Stability against breakup of charges (+6, −2, −3, −1) of masses (10, 10, 1.5, 1)

Four point charges move in continuous three-dimensional space, with H = Σ pᵢ²/2mᵢ + Σᵢ<ⱼ qᵢqⱼ/rᵢⱼ and ħ = 1. Particles 1 to 4 have charges +6, −2, −3, −1 and masses 10, 10, 1.5, 1. E is the bottom of the spectrum, at zero total momentum. Labels such as 12 name groups of particles. Is there a bound state, and by how much?

All bounds are rounded outwards (lower ones down, upper ones up). Percentages come from the printed numbers and, except the first trial function's, are rounded down.

By the HVZ theorem the continuum starts at the lowest breakup into two fragments. A trial energy proves binding only against lower bounds on those. A fragment with no attraction counts as 0, and a pair with attraction −g/r and ν = 1/mᵢ + 1/mⱼ has −g²/(2ν). Triples are bounded below by a verified local energy (Barta) or by their pairs. Upper bounds come from Gaussians or from their own breakups. Rounded outwards:
12: g = 12, ν = 0.2, energy −360
13: g = 18, ν = 23/30, energy [−211.31, −211.30]
14: g = 6, ν = 1.1, energy [−16.37, −16.36]
123: [−466.43, −465.56], at least 29% below its pair 12
124: [−368.20, −367.62], at least 2.1% below its pair 12
134: [−216.08, −215.63], at least 2.0% below its pair 13

The breakups are:
fragments | their charges | energy
123 + 4 | +1, −1 | [−466.43, −465.56]
124 + 3 | +3, −3 | [−368.20, −367.62]
12 + 34 | +4, −4 | −360
134 + 2 | +2, −2 | [−216.08, −215.63]
13 + 24 | +3, −3 | [−211.31, −211.30]
14 + 23 | +5, −5 | [−16.37, −16.36]
234 + 1 | −6, +6 | 0
The lowest is 123 + 4. If the lowest breakup has oppositely charged fragments, their 1/r tail binds them. Here every breakup is of that type. So the system is bound whatever a trial function gives.

A first trial function is exp(−Σ aᵢⱼrᵢⱼ²), with a₁₂ = 1000, a₁₃ = 77, a₁₄ = 0.24 and the rest zero. Its kinetic energy is (3/2)Σaν ≈ (3/2)(1000 × 0.2 + 77 × 23/30 + 0.24 × 1.1) ≈ 389. Each ⟨1/r⟩ is √(8/(πΩ)), where Ω is the pair's resistance in a network of conductances aᵢⱼ: Ω₁₂ = 0.001000, Ω₁₃ = 0.01299, Ω₁₄ = 4.167, Ω₂₃ = 0.01399, Ω₂₄ = 4.168, Ω₃₄ = 4.180. The potential energy is −12 × 50.46 − 18 × 14.00 − 6 × 0.7817 + 6 × 13.49 + 2 × 0.7816 + 3 × 0.7805 ≈ −777. The total, about −388, is 17% short of −466.43.

Sums of such Gaussians, with every aᵢⱼ locally optimized as a random search adds terms, under a growing cap on their widths, give in ball arithmetic the upper bounds U. Margins are relative, and rounded down.
Gaussians | U | margin below −466.43 | below −465.56 (no proof) | seconds
1 | −391 | −16.2% | −16.1% | 0.04
3 | −449 | −3.74% | −3.56% | 0.2
8 | −463 | −0.736% | −0.550% | 0.3
20 | −465.87 | −0.121% | 0.0665% | 0.9
60 | −466.04 | −0.0837% | 0.103% | 2.5
200 | −466.06 | −0.0794% | 0.107% | 11

The system is bound, as argued above. But U doesn't get below −466.43, so no least binding energy is proved. A separate splitting of H into triples gives E ≥ −468.2, so the binding energy is at most 2.64.

In the last trial state (⟨1/r⟩ is rounded so as to raise the energy, and ⟨r⟩ is uncertified):
pairs | qᵢqⱼ | ⟨1/r⟩ | ⟨r⟩ | ⟨r⟩ of the pair alone
12 | −12 | 58.936 | 0.0256 | 0.0250
13 | −18 | 17.755 | 0.0861 | 0.0639
14 | −6 | 1.0166 | 1.50 | 0.275
23 | +6 | 15.957 | 0.0893 | –
24 | +2 | 1.0162 | 1.50 | –
34 | +3 | 1.0062 | 1.50 | –